Casimir inequalities for the spin-(½, 3/2, 3/2) Heisenberg bond-alternating diamond chain

Each cell n ∈ ℤ has spins aₙ, bₙ and cₙ of lengths ½, 3/2 and 3/2 (ħ = 1), and

H = Σₙ [2 (aₙ·bₙ + aₙ·cₙ) + 4 (bₙ·aₙ₊₁ + cₙ·aₙ₊₁) + bₙ·cₙ].

Bound the ground-state energy per cell, e, in exact rationals by adding angular momenta.

Bounds and percentage ranges are rounded outwards (lower ends down, upper ends up), but a fraction's decimal after ≈ is rounded to the nearest. The gap and percentages come from the printed bounds.

Averaged over n, let x = ⟨aₙ·bₙ + aₙ·cₙ⟩/2, y = ⟨bₙ·aₙ₊₁ + cₙ·aₙ₊₁⟩/2 and z = ⟨bₙ·cₙ⟩, so that e = 4x + 8y + z. A block here is two groups of spins, with one coupling inside each and one between them. The pairs in a group of total length A add up to [A(A + 1) − Σs(s + 1)]/2, and groups of lengths A ≥ B have a scalar product in [−B(A + 1), AB]. A block's lowest level, averaged over its images under the lattice's symmetries, is a linear inequality on the means, and a linear program combines these.

Single bonds give x ≥ −5/4, y ≥ −5/4 and z ≥ −15/4, so e ≥ −5 − 10 − 15/4 = −75/4 = −18.75.

Blocks of three spins:
- With b₁ + c₁ of length 0, 1, 2 or 3, 6 a₁·(b₁ + c₁) + b₁·c₁ is at least 0 − 15/4 = −15/4, −6 − 11/4 = −35/4, −9 − 3/4 = −39/4 or −12 + 9/4 = −39/4, so 12x + z ≥ −39/4 (the last optimum had −75/4).
- With b₁ + c₁ of length 0, 1, 2 or 3, 6 a₂·(b₁ + c₁) + b₁·c₁ is at least 0 − 15/4 = −15/4, −6 − 11/4 = −35/4, −9 − 3/4 = −39/4 or −12 + 9/4 = −39/4, so 12y + z ≥ −39/4 (was −75/4).
Then e = (1/3)(12x + z) + (2/3)(12y + z) ≥ −13/4 − 13/2 = −39/4 = −9.75. An optimal point is x = −3/4, y = −3/4, z = −3/4. Such blocks of four, five or six gain nothing in x, y and z alone.

Bring in the uncoupled p = ⟨bₙ·cₙ₊₁ + cₙ·bₙ₊₁⟩/2 and q = ⟨bₙ·bₙ₊₁ + cₙ·cₙ₊₁⟩/2, which must cancel in the end:
- With b₁ + c₁ + b₂ + c₂ of length 0, 1, 2, 3, 4, 5 or 6, 10 a₂·(b₁ + c₁ + b₂ + c₂) + b₁·c₁ + b₁·b₂ + b₁·c₂ + c₁·b₂ + c₁·c₂ + b₂·c₂ is at least −15/2, −33/2, −39/2, −43/2, −45/2, −45/2 or −43/2, so 10x + 10y + z + p + q ≥ −45/4.
- With b₁ + c₁ + b₂ + c₂ of length 0, 1, 2, 3, 4, 5 or 6, 12 a₂·(b₁ + c₁ + b₂ + c₂) + b₁·c₁ + b₁·b₂ + b₁·c₂ + c₁·b₂ + c₁·c₂ + b₂·c₂ is at least −15/2, −37/2, −45/2, −51/2, −55/2, −57/2 or −57/2, so 12x + 12y + z + p + q ≥ −57/4.
- Of the 16 choices of length for b₁ + c₁ + a₂ and b₂ + c₂, −25 (b₂ + c₂)·(b₁ + c₁ + a₂) + 30 (b₁·c₁ + b₁·a₂ + c₁·a₂) + 11 b₂·c₂ is least at (½, 1), (3/2, 3) and (5/2, 3), the first giving −25/2 − 225/2 − 121/4 = −621/4, so −50x + 60y + 41z − 50p − 50q ≥ −621/4.
Then e = (118/491)(10x + 10y + z + p + q) + (82/491)(12x + 12y + z + p + q) + (4/491)(−50x + 60y + 41z − 50p − 50q) + (127/491)(12y + z) ≥ −2655/982 − 2337/982 − 621/491 − 4953/1964 = −17421/1964 ≈ −8.8702. An optimal point is x = −1257/1964, y = −1689/1964, z = 1119/1964, p = 9/4, q = 1827/1964.

All two-group blocks of up to six among seven consecutive spins (ordered a₁, b₁, c₁, a₂, …), with 11 unknowns, stay at −17421/1964. The uncoupled p and q were picked with hindsight, by trying subsets of the means in this program's certificate.

From above, take products of blocks in which two groups at full length are coupled to their least total spin. The projection theorem gives the moments, and a bond between blocks has their product. Periods of 1, 2 and 3 cells were searched.
- Single spins, repeated every cell: point a₁ up and b₁, c₁ down. Then x = −3/4, y = −3/4 and z = 9/4, so e ≤ −27/4 = −6.75.
- Pairs: nothing lower was found.
- Up to five spins, repeated every cell: couple b₁ + c₁ (spin 3) with a₂ to total spin 5/2, pointing up, so that, for example, ⟨b₁·a₂⟩ = −1, ⟨bᶻ₁⟩ = 10/7 and ⟨aᶻ₂⟩ = −5/14. Then x = −25/49, y = −1 and z = 9/4, so e ≤ −1527/196 ≈ −7.7908.

Numerically, locally translation-invariant density matrices on 7 spins certify e ≥ −8.411 (0.8 s for the best cluster tried), and a matrix-product state of bond dimension 32 certifies e ≤ −8.377 (1 s). The gap between the rational bounds −17421/1964 and −1527/196 is 1.08, about 13% of |e| ≈ 8.377. By the numerical bounds, the rational lower bound's own error is 42 to 46% of that gap.

The matrix-product state has x = −0.765, y = −0.946, z = 2.250, p = 2.180 and q = 2.180 (uncertified). Its excess over −17421/1964 is the sum of each inequality's slack times its multiplier:

inequality | slack | multiplier | product
10x + 10y + z + p + q ≥ −45/4 | 0.750 | 118/491 | 0.180
12x + 12y + z + p + q ≥ −57/4 | 0.328 | 82/491 | 0.055
−50x + 60y + 41z − 50p − 50q ≥ −621/4 | 10.990 | 4/491 | 0.090
12y + z ≥ −39/4 | 0.648 | 127/491 | 0.168

These products, from the rounded means, add up to 0.493.

With coupling J on the z bonds, e = 4x + 8y + Jz. Keep to coupled pairs. Other blocks then matter too, and give x + y ≥ −7/4, x + 2y ≥ −11/4, 8x + z ≥ −27/4, 8y + z ≥ −27/4, 2x + z ≥ −15/4 and 2y + z ≥ −15/4.

J | optimal x, y, z | e ≥
0 to 1/3 | −3/4, −1, 9/4 | −11 + (9/4)J
1/3 to 1 | −7/8, −7/8, 3/4 | −21/2 + (3/4)J
1 to 3/2 | −3/4, −3/4, −3/4 | −9 − (3/4)J
3/2 to 6 | −1/2, −1/2, −11/4 | −6 − (11/4)J
6 to 16 | 0, 0, −15/4 | −(15/4)J